Weighted clusters for the spin-1/2 J–Q model on the bilayer square-kagome lattice, J = (1, 1, 1, 1), Q = 0.5

Spins 1/2 sit on the infinite bilayer square-kagome lattice. Its 2D cell has twelve sites (A1 to A4, B1 to B8), and B4(0,1) is B4 shifted by (0,1) cells. Each cell's 30 bonds form four symmetry classes:
class 1, J₁ = 1: A1–B1, A1–B2, A1–B4(0,1), A1–B5(0,1), A2–B3, A2–B6(0,1), A2–B7, A2–B8(0,1), A3–B1, A3–B2(−1,0), A3–B4, A3–B5(−1,0), A4–B3(−1,0), A4–B6, A4–B7, A4–B8(−1,0) (in a layer, making separate nets)
class 2, J₂ = 1: B1–B2, B1–B4, B2–B5, B3–B7, B3–B8, B4–B5, B6–B7, B6–B8 (in a layer, making squares)
class 3, J₃ = 1: A1–A2, A3–A4 (rungs, making dimers)
class 4, J₄ = 1: B1–B7, B2–B3, B4–B6, B5–B8 (rungs, making dimers)
H = Σ J Sᵢ·Sⱼ − Q Σ R counts each bond once, with Q = 0.5 and ħ = 1. Each cell has a term R on the rings B1–B2–B3–B7, B1–B4–B6–B7, B2–B3–B8–B5 and B4–B5–B8–B6. On a ring 1–2–3–4, R = Π₁₂Π₃₄ + Π₁₄Π₂₃, with the singlet projector Πᵢⱼ = 1/4 − Sᵢ·Sⱼ. Bound the ground-state energy per site, e.

Bounds are rounded outwards (lower ones down, upper ones up). Unless stated otherwise, gaps and percentages come from the printed numbers.

Let c₁, c₂, c₃, c₄ be the means of ⟨S·S⟩ over each class and r that of ⟨R⟩ over the rings. Then e = (4/3)c₁ + (2/3)c₂ + (1/6)c₃ + (1/3)c₄ − (1/6)r. One bond has S·S = −3/4, 1/4 at total spin 0, 1, with levels −0.75, 0.25. R lies between 0 and 3/2. Term by term, e ≥ −(17/6) × 0.75 = −2.1250.

Any state bounds e from above. These repeat a unit along the given cell vectors, perhaps with commuting or disjoint gates on top, so that interval arithmetic can evaluate them on the infinite lattice.
optimized unit | repeated by | e ≤
twelve unentangled spins | (1,0) (0,1) | −0.4428
one 16-site and one 8-site cluster | (1,1) (1,−1) | −0.7544
one 16-site and one 8-site cluster joined by four 4-site gates | (1,1) (1,−1) | −0.7561

For Anderson's cluster bound, spread one cell's total couplings, 16 for c₁, 8 for c₂, 2 for c₃, 4 for c₄ and −2 for r, over the matching terms in a cluster, to make an operator W. Averaged over its symmetry copies, ⟨W⟩ = 12e in the ground state, so e ≥ λ/12 for its lowest eigenvalue λ. The weights can be tuned, and other terms added with weights that cancel over equivalent places, since neither changes that average. These are five of 38 clusters tried with tuned weights, each the best trade-off of bound and simplicity in its size range, except III, picked as a weaker contrast:
I, a class-1 bond with five of its seven neighbours and one further site: A1, B1, B2, A2, B7, B4, A3, B3
II, a class-1 bond with its seven neighbours and one further site: A1, B1, B2, A2, B7, B4, A3, B4(0,1), B5(0,1), B3
III, a square with eight of its ten neighbours: B1, B2, B3, B7, B4, B5, B6, B8, A3, A4, A3(1,0), A4(1,0)
IV, a class-1 bond with its seven neighbours and four further sites: A1, B1, B2, A2, B7, B4, A3, B4(0,1), B5(0,1), B3, B6, A4, B5
V, a class-2 square with its eight neighbours and four further sites: B1, B2, B5, B4, B3, B6, B7, B8, A1, A3, A1(0,−1), A3(1,0), A2, A4, A2(0,−1), A4(1,0)

The table has certified lower bounds on e, with the number of free weights in brackets. The gap is from a row's best bound to the best trial state's energy, relative to 0.7353, that state's depth below the infinite-temperature energy −1/48.
cluster | sites | bonds by class | equal weights | tuned weights | added pair terms | added four-site terms | gap | seconds
I | 8 | 6+3+1+2 | −0.9693 | −0.8280 (8) | −0.8248 (16) | −0.8189 (79) | 8.5% | 0.6
II | 10 | 8+4+1+2 | −0.9846 | −0.8187 (11) | −0.8158 (25) | not run | 8.1% | 0.7
III | 12 | 8+8+2+4 | −0.9264 | −0.8754 (2) | −0.8724 (3) | −0.8411 (19) | 12% | 1
IV | 13 | 10+7+2+3 | −0.8587 | −0.8095 (19) | −0.8049 (55) | not run | 6.6% | 17
V | 16 | 16+8+4+4 | −0.8121 | none free | none free | not run | 7.6% | 5
On IV, tuned weights close 48% of the gap from −0.8587 and added pair terms 4.5%. The 10 sites of II beat the 12 of III by 0.0253.

Number the sites of II from 1 to 10. Each row's terms share its weight evenly.
for | terms | equal weight | mean in a ground state of that W | tuned weight
c₁ | 1–2 | 2 | −0.097 | 5.02
c₁ | 1–3 | 2 | −0.097 | 2.71
c₁ | 1–8 | 2 | 0.000 | 1.02
c₁ | 1–9 | 2 | 0.000 | 1.02
c₁ | 2–7 | 2 | 0.000 | 4.51
c₁ | 4–5 | 2 | −0.097 | 0.08
c₁ | 4–10 | 2 | −0.097 | 0.03
c₁ | 6–7 | 2 | −0.750 | 1.61
c₂ | 2–3 | 2 | −0.391 | 3.35
c₂ | 2–6 | 2 | 0.000 | 5.1
c₂ | 5–10 | 2 | −0.391 | −0.81
c₂ | 8–9 | 2 | −0.750 | 0.36
c₃ | 1–4 | 2 | −0.703 | 2
c₄ | 2–5 | 2 | −0.555 | 5.86
c₄ | 3–10 | 2 | −0.555 | −1.86
r | 2–3–10–5 | −2 | 1.423 | −2
Equal weights let c₁ be −0.750 on 6–7 but 0.000 on the equivalent 2–7. Tuning gives these two terms the weights 1.6 and 4.5, and both means become −0.157 in a mixture of the tuned W's lowest states. For total Sᶻ = 0, 1, 2, 3, 4, W's lowest levels are −9.8271, −9.8271, −9.7751, −9.6327, −6.9811, and no other sector goes below the least of them. With these rounded weights, interval Cholesky factorization proves W ≥ −9.8272, so e ≥ −0.8190. The table's −0.8187 comes from a separate certificate, with the weights tuned to seven decimals.

That optimum still tells apart operators that the lattice makes equivalent. Added terms equalize the sets (a), (b) and (c) in turn, each the best of up to four tried, using eight of the 14 further free weights.
set | added terms | mean just before its turn | weight
(a) | S·S on 2–9 | 0.089 | 0.23
(a) | S·S on 3–8 | 0.004 | −0.23
(b) | S·S on 4–6 | −0.129 | −0.13
(b) | S·S on 7–10 | −0.076 | 0.13
(c) | S·S on 1–5 | 0.116 | 0.41
(c) | S·S on 1–10 | 0.115 | −0.69
(c) | S·S on 2–4 | 0.119 | −0.01
(c) | S·S on 3–4 | 0.108 | −1.16
(c) | S·S on 4–8 | 0.127 | 0.84
(c) | S·S on 4–9 | 0.112 | 0.62
(c) | S·S on 5–7 | 0.116 | −0.01
The 16 earlier weights are now 5.21, 2.11, 1.43, 1.29, 4.36, 0.39, −0.36, 1.57, 3.6, 5.1, −0.9, 0.2, 2, 5.59, −1.59, −2. With this rounding, W ≥ −9.8076, so e ≥ −0.8173, a gain of 0.0017. With unrounded weights, the three steps bring 28.4%, 17.3% and 54.3% of the gain. The table's −0.8158 comes from a separate certificate, with all 25 free weights tuned to seven decimals.

The best lower bound is the table's entry for IV with added pair terms, whose certificate isn't printed. So −0.8049 ≤ e ≤ −0.7561, which is 0.3133 to 0.3621 below the unentangled state's −0.4428. Diagonalizing 12 sites with periods (1,0) (0,1) gives an uncertified −0.7803.
uncertified mean | optimum of cluster IV | best trial state | difference × coefficient in e
c₁ | −0.1532 | −0.0781 | 0.1001
c₂ | −0.2017 | −0.2550 | −0.0355
c₃ | −0.5827 | −0.6677 | −0.0142
c₄ | −0.5582 | −0.5453 | 0.0043
r | 1.0977 | 1.1338 | −0.0060
The last column adds up to 0.0487, which differs from cluster IV's gap of 0.0488 owing to rounding.

Retuning cluster IV, without added terms, at other values of Q gives these bounds, beside some of its uncertified means:
Q | e ≥ | r
−0.1 | −0.6067 | 0.91
0.1 | −0.6701 | 0.99
0.3 | −0.7381 | 1.05
0.7 | −0.8836 | 1.13
0.9 | −0.9598 | 1.15
1.3 | −1.1166 | 1.19
Used as a trial state at another Q, the original ground state has energy e + (−(1/3)r)(Q − 0.5), which can't be below that row's bound. Since e ≤ −0.7561, Q = 1.3 gives r ≤ (−1.1166 + 0.7561)/(−4/15) ≤ 1.352 and Q = −0.1 gives r ≥ (−0.6067 + 0.7561)/0.2 ≥ 0.747.